Lower bounds from smaller clusters, for a negative biexciton with hole mass 1.5 and electron mass 1

Five point charges move in continuous three-dimensional space, with H = Σ pᵢ²/2mᵢ + Σᵢ<ⱼ qᵢqⱼ/rᵢⱼ and ħ = 1. Particles 1 to 5 have charges +1, +1, −1, −1, −1 and masses 1.5, 1.5, 1, 1, 1. E is the bottom of the spectrum, at zero total momentum. No exclusion principle is imposed, as if identical particles were bosons or all had different internal states. Labels such as 13 name groups of particles. Bound E by splitting H.

Bounds are rounded outwards (lower ones down, upper ones up). Gaps, and percentages of them, come from the printed numbers.

If H is split into pieces, E is at least the sum of their ground energies. An attraction −g/r with kinetic energy νk²/2, where the momentum k is conjugate to the separation, has the ground energy −g²/(2ν). An isolated pair has ν = 1/mᵢ + 1/mⱼ:
attracting pairs | g | ν | energy alone
13, 14, 15, 23, 24, 25 | 1 | 5/3 | −0.3

Drop the repulsions (12, 34, 35, 45) and divide each particle's kinetic energy equally among its attractions. Rounded down, the pairs get ν₁₃ = ν₁₄ = ν₁₅ = ν₂₃ = ν₂₄ = ν₂₅ = 13/18, so E ≥ −½[6 × 1/(13/18)] ≥ −4.1539. Tuning the shares was found to gain under 1%.

At zero total momentum p₁ can be eliminated, and any combination Σcₙpₙ with cⱼ − cᵢ = 1 (and c₁ = 0) is conjugate to the separation of i and j. A semidefinite program picks
k₁₃ = 0.453p₂ + p₃ + 0.32p₄ + 0.32p₅, ν₁₃ = 1.081
k₁₄ = 0.453p₂ + 0.32p₃ + p₄ + 0.32p₅, ν₁₄ = 1.081
k₁₅ = 0.453p₂ + 0.32p₃ + 0.32p₄ + p₅, ν₁₅ = 1.081
k₂₃ = −0.453p₂ + 0.547p₃ − 0.133p₄ − 0.133p₅, ν₂₃ = 1.081
k₂₄ = −0.453p₂ − 0.133p₃ + 0.547p₄ − 0.133p₅, ν₂₄ = 1.081
k₂₅ = −0.453p₂ − 0.133p₃ − 0.133p₄ + 0.547p₅, ν₂₅ = 1.081
To three decimals, Σνk² is 1.331p₂² + 1.664p₃² + 1.664p₄² + 1.664p₅² + 1.331p₂·p₃ + 1.331p₂·p₄ + 1.331p₂·p₅ + 1.329p₃·p₄ + 1.329p₃·p₅ + 1.329p₄·p₅, and twice the kinetic energy is 1.333p₂² + 1.667p₃² + 1.667p₄² + 1.667p₅² + 1.333p₂·p₃ + 1.333p₂·p₄ + 1.333p₂·p₅ + 1.333p₃·p₄ + 1.333p₃·p₅ + 1.333p₄·p₅. Unrounded, the latter minus the former is positive semidefinite. So E ≥ −½[6 × 1/1.081] ≥ −2.7753.

A triple can also keep part of a repulsion. Each takes a positive part of the kinetic form, which fixes its three ν (rounded here, with their shares of the isolated values; the rest of each is spent in triples that lack that pair). Its energy is at least inf (hφ)/φ for its Hamiltonian h and any φ > 0 (Barta). Here log φ is a polynomial of 255 terms in compactified distances, and Bernstein expansions verify the infimum. With optimized shares:
134 (and likewise 135, 145, 234, 235, 245): potential −0.365/r₁₃ − 0.365/r₁₄ + 0.5/r₃₄, with ν₁₃ = 0.5009 (30%), ν₁₄ = 0.5009 (30%), ν₃₄ < 0.0001. Its pair 13 alone would have −0.1330, and the triple is above −0.13319.
123 (and likewise 124, 125): potential −0.27/r₁₃ − 0.27/r₂₃ + (1/3)/r₁₂, with ν₁₃ = 0.4371 (26%), ν₂₃ = 0.4371 (26%), ν₁₂ < 0.0001. Its pair 13 alone would have −0.08339, and the triple is above −0.08384.
So E ≥ −6 × 0.13319 − 3 × 0.08384 ≥ −1.0507.

From above, 300 correlated Gaussians give E ≤ −0.6689, in ball arithmetic. Relative to that energy:
pieces | E ≥ | gap | seconds
pairs, equal shares | −4.1539 | 521% | –
pairs, mixed momenta | −2.7753 | 315% | 0.02
triples | −1.0507 | 57% | 45
Thus −1.0507 ≤ E ≤ −0.6689, from the row for triples. Triples close 82% of the gap that pairs leave.

The rest is uncertified. The triples' own trial energies add up to −1.0480, so up to about 0.71% of their gap comes from bounding them, and the rest from the splitting. With the repulsions dropped, the best triples would give about −2.67. In the Gaussian state the repulsion is 0.289 (12) and 0.699 (34, 35, 45), or 47% of the pairs' gap of 2.1064. Each triple's mean in that state exceeds its bound. The last column is the loss, relative to |E|, of the best splitting without that triple and its copies.
triple | mean | excess, over all copies | loss without it
134 (×6) | −0.08379 | 0.29640 | 137%
123 (×3) | −0.05541 | 0.08529 | 34%

The relaxations' optimal ⟨1/r⟩, beside the Gaussian state's:
pairs | coupling | pairs' optimum | triples' optimum | Gaussians
12 | +1 | dropped | 0.090 | 0.289
13, 14, 15, 23, 24, 25 | −1 | 0.925 | 0.36 | 0.388
34, 35, 45 | +1 | dropped | under 0.002 | 0.233